Delsarte–Yudin and Cohn–Woo three-point bounds for 15 particles on the sphere S² with the Riesz repulsion 1/r⁵

N = 15 classical particles lie on the unit sphere in ℝ³, and r is the chord between two. The energy E sums 1/r⁵ over all 105 pairs, and E₀ is its minimum.

Bounds are rounded outwards (lower ones down, upper ones up). The percentages that pairs and triples leave or close come from the printed bounds.

With t = x·y = 1 − r²/2, a pair has f(t) = 1/(2 − 2t)^(5/2). The zonal polynomials of S² are P₁ = t, P₂ = (3t² − 1)/2, P₃ = (5t³ − 3t)/2, P₄ = (35t⁴ − 30t² + 3)/8, P₅ = (63t⁵ − 70t³ + 15t)/8, P₆ = (231t⁶ − 315t⁴ + 105t² − 5)/16, … By the addition theorem, each structure factor S_k = 1 + (2/15) Σ_pairs P_k(t) is a sum of squares. For h = Σ c_k P_k,
E = 112.5 c₀ − 7.5 h(1) + Σ_pairs (f − h) + 7.5 Σ_(k≥1) c_k S_k,
so E₀ ≥ 112.5 c₀ − 7.5 h(1) if h ≤ f and c₁, c₂, … ≥ 0.

Where should h touch f? The uniform moments are ⟨t^j⟩ = 0, 1/3, 0, 1/5, 0, 1/7, … If S₁ to S_m vanished, a particle's 14 partners would have Σ t^j = 15⟨t^j⟩ − 1 = −1, 4, −1, 2, −1, 8/7, … up to j = m. Rule m, the Gauss or Radau quadrature for these sums, puts w partners at each root t of a polynomial. As f's derivatives are nonnegative, its Hermite interpolant there is an h ≤ f. Each has c_k ≥ 0, and proves E₀ ≥ 7.5 Σ w f. The last column is the rule's own 1 + Σ w P_(m+1)(t), which no real configuration can make negative. All entries are calculated from the unrounded t and w.
m | polynomial | t (w) | f(t) | lower bound | S_(m+1)
1 | 14t + 1 | −1/14 (14) | 0.1488 | 15.6 | −5.9
2 | (t + 1)(13t − 3) | −1 (3.44), 3/13 (10.56) | 0.03125, 0.3406 | 27.7 | −5.8
3 | 11t² + 2t − 3 | −0.621 (6.74), 0.439 (7.26) | 0.05284, 0.7505 | 43.5 | −3.2
4 | (t + 1)(15t² − 2t − 3) | −1 (1.43), −0.385 (6.74), 0.519 (5.83) | 0.03125, 0.07824, 1.101 | 52.43 | −2.1
5 | 10t³ + 5t² − 4t − 1 | −0.836 (3.1), −0.217 (5.76), 0.552 (5.14) | 0.03873, 0.1083, 1.318 | 56.35 | 0.83
At m = 6, the rule has a root outside (−1, 1). Rule 5 has S₇ = 5.4, S₈ = 0.34, S₉ = −1.3, S₁₀ = 1.2, S₁₁ = 0.32. Imposing S_k ≥ 0 up to k = 20 gives 56.81.

For an explicit h of degree 5, round the nodes to −0.85, −0.85, −0.2, −0.2, 0.55, 0.55 (doubled where h is tangent). Calculated unrounded and shown to 4 decimals, f's divided differences are
order 0: 0.038, 0.038, 0.1121, 0.1121, 1.3013, 1.3013
order 1: 0.0513, 0.114, 0.2335, 1.5857, 7.2297
order 2: 0.0964, 0.1838, 1.803, 7.5253
order 3: 0.1345, 1.1565, 7.6298
order 4: 0.7301, 4.6238
order 5: 2.7812
h = 0.038 + 0.0513(t + 0.85) + 0.0964(t + 0.85)² + 0.1345(t + 0.85)²(t + 0.2) + 0.7301(t + 0.85)²(t + 0.2)² + 2.7812(t + 0.85)²(t + 0.2)²(t − 0.55)
= 0.1476 + 0.153t + 0.1914t² + 2.4672t³ + 5.0409t⁴ + 2.7812t⁵
= 1.2196 + 2.8253 P₁ + 3.0081 P₂ + 2.223 P₃ + 1.1522 P₄ + 0.3532 P₅.
Here f − h = (t + 0.85)²(t + 0.2)²(t − 0.55)² f⁽⁶⁾(ξ)/720 ≥ 0, h(1) = 10.781 and E₀ ≥ 56.3.

Could real particles follow rule 5? Call its shells A, B, C. The polynomials ℓ_a = Σ ℓ_ak P_k that are 1 on shell a and 0 on the others are 0.2488 − 0.3907 P₁ + 0.7764 P₂, 0.2691 − 0.5953 P₁ − 1.4011 P₂, 0.4821 + 0.986 P₁ + 0.6247 P₂. Sums of their products would be uniform averages, so a pair in shell c, at t, would carry 15 Σ ℓ_ak ℓ_bk P_k(t)/n_k − ℓ_a(1)δ_bc − ℓ_b(1)δ_ac triangles with the other sides a and b, where n_k = 1, 3, 5 counts harmonics. The table uses the unrounded t and ℓ, and takes each triangle on one of its sides.
ab on c | Gram determinant | count
AA on A | −2.261 | 0.011
AB on A | −0.746 | −0.025
AC on A | 0.07 | 2.112
BB on A | 0.129 | 2.828
BC on A | 0.15 | 2.962
CC on A | −0.818 | 0.065
BB on B | 0.839 | 1.627
BC on B | 0.653 | 1.617
CC on B | 0.211 | 1.929
CC on C | 0.422 | 1.935
The count is negative for AB on A. The count is positive, although a negative determinant forbids the triangle, for AA on A and CC on A.

For three distinct particles x, y, z let u = x·y, v = x·z, p = y·z − uv and q = (1 − u²)(1 − v²). The zonal polynomials of the azimuths about x become Q₀ = 1, Q₁ = p, Q₂ = 2p² − q, Q₃ = 4p³ − 3pq, Q₄ = 8p⁴ − 8p²q + q², Q₅ = 16p⁵ − 20p³q + 5pq², … Averaged over triples, M_k[i, j] = 13⟨u^i v^j Q_k⟩ + ⟨u^(i+j) (1 − u²)^k⟩ is positive semidefinite, by the same addition theorem, and the Gram determinant requires q ≥ p². A semidefinite program adds this up to total degree D, and interval arithmetic verifies its bound.
D | moments | nearest shells t (w) with w > 0.06, uncertified | lower bound | seconds
10 | 66 | …, −0.54 (0.6), −0.32 (2.9), −0.11 (2.2), −0.04 (0.7), 0.56 (5) | no gain | 0.9
12 | 101 | …, −0.33 (2.8), −0.12 (2.9), 0.13 (0.2), 0.49 (0.9), 0.57 (4.1) | 57.20 | 0.8
14 | 146 | …, −0.36 (2.6), −0.14 (3.3), 0.29 (0.4), 0.55 (3.7), 0.61 (1.1) | 57.65 | 6.4
16 | 203 | …, −0.22 (3.7), −0.01 (0.9), 0.36 (0.8), 0.57 (4.1), 0.63 (0.3) | 58.123 | 23

The best of 1000 numerical descents has, numerically, the point group D3, 3 kinds of site (6 + 6 + 3) and the Delaunay coordinations 5 (×12), 6 (×3), with t from −0.907 to 0.638. Its verified energy gives 58.123 ≤ E₀ ≤ 58.799. Pairs alone leave 3.4% of the upper bound. Triples close 0% of that at D = 10, 19.6% at D = 12, 42.2% at D = 14 and 66.0% at D = 16, leaving 1.1%.

At D = 14 the gain over pairs (uncertified) falls to 92% without M₀, under 1% without M₁, 28% without M₂, 32% without M₃, 70% without M₄ and 67% without M₅. It stays above 95% without q ≥ p². These tests don't cover the other constraints. At D = 16, S₁ to S₉ are 0.00021, 0.0073, 0.00066, 0.012, 0.0049, 1.4, 4.0, 0.46, 0.18 in the relaxed optimum and 0, 0.0053, 0.0046, 0.039, 0.0021, 1.4, 4.0, 0.43, 0.14 in the trial. On the trial, the certificate's slack comes from penalized triangles (44%), M₁ (21%), M₂ (9%), M₄ (9%), M₅ (7%), M₃ (7%) and smaller terms (3%). No pair's slack can exceed the gap, so interval bounds on it show that a ground state has every r ≥ 0.61.